Temple and Schur bounds for Cu₂Ni₂ as a cubane

Sites 1, 3 are Cu²⁺ (s = 1/2); sites 2, 4 are Ni²⁺ (s = 1). H = Σ J Sᵢ·Sⱼ over 6 bonds (model values, cm⁻¹):
J = 70 on 1–2
J = 60 on 1–4, 2–3, 3–4
J = 12 on 2–4
J = −10 on 1–3
Bound E(S), the lowest energy of total spin S, and find the ground state's spin.

Bounds are rounded outwards (lower ones down, upper ones up), and the squared elements w and the terms of Schur's sum are rounded up. Errors and differences come from the printed numbers.

With S(…) summing spins, H is H₀ = −10 S₁·S₃ + 12 S₂·S₄ + 60 S(1,3)·S(2,4) plus V = 10 S₁·S₂. If S(1,3) and S(2,4) have spins a and b, H₀ has Kambe's levels ε = −35 a(a+1) − 24 b(b+1) + 30 S(S+1) − 16.5. Also 10 S₁·S₂ ≥ −10×(1/2)×(1 + 1) = −10.

By Weyl, a sector's nth level is at least its nth ε − 10; ρ is this bound for n = 2. Its first Kambe state has ⟨H⟩ = η ≥ E, where each bond of V adds J × projection factors × the dot product of the groups it joins. V's squared elements w to other states follow from 6j symbols, and only nonzero ones are listed. Temple gives E ≥ η − Σw/(ρ − η) if η < ρ. The Schur complement gives E ≥ L if L < ρ and Σ w/(ε − 10 − L) ≤ η − L.

S = 1, 4 multiplets: (a, b) = (1, 2) at ε = −170.5, (1, 1) at −74.5, (1, 0) at −26.5, (0, 1) at −4.5.
  η = −170.5 + 10×(1/2)×(1/2)×(−3) = −178, and ρ = −84.5.
  To (1, 1) at −74.5: w = 10²×5/48 < 10.42
  To (0, 1) at −4.5: w = 10²×5/24 < 20.84
  Temple: E ≥ −178 − 31.26/93.5 ≥ −178.335.
  Schur: L = −178.239 works, as 10.42/93.739 + 20.84/163.739 ≤ 0.1112 + 0.1273 = 0.2385 ≤ 0.239.

S = 0, 2 multiplets: (a, b) = (1, 1) at ε = −134.5, (0, 0) at −16.5.
  η = −134.5 + 10×(1/2)×(1/2)×(−2) = −139.5, and ρ = −26.5.
  To (0, 0) at −16.5: w = 10²×1/2 = 50
  Temple: E ≥ −139.5 − 50/113 ≥ −139.943.
  Schur: L = −139.941 works, as 50/113.441 ≤ 0.4408 ≤ 0.441.

Diagonalization certifies −178.2172 ≤ E(1) ≤ −178.2171. Errors from that upper end, relative to η − E ≈ −178 + 178.2171 = 0.2171, with Schur and Ritz keeping the lowest Kambe states exactly:
  Weyl: ≥ −180.5 (1052%)
  Temple: ≥ −178.335 (54%)
  1 state: ≥ −178.239 (10%), ≤ −178 (100%)
  2 states: ≥ −178.2243 (3.3%), ≤ −178.103 (53%)
  3 states: ≥ −178.2241 (3.2%), ≤ −178.103 (53%)
Second-order perturbation theory, −178 − 10.42/96 − 20.84/166 ≈ −178.234, is too low by 7.8% of η − E.

For other spins Weyl gives E(2) ≥ −60.5 from (1, 2), E(3) ≥ 119.5 from (1, 2). So S = 1 is lowest, by between −139.941 + 178.2171 = 38.2761 and −139.5 + 178.2172 = 38.7172 cm⁻¹.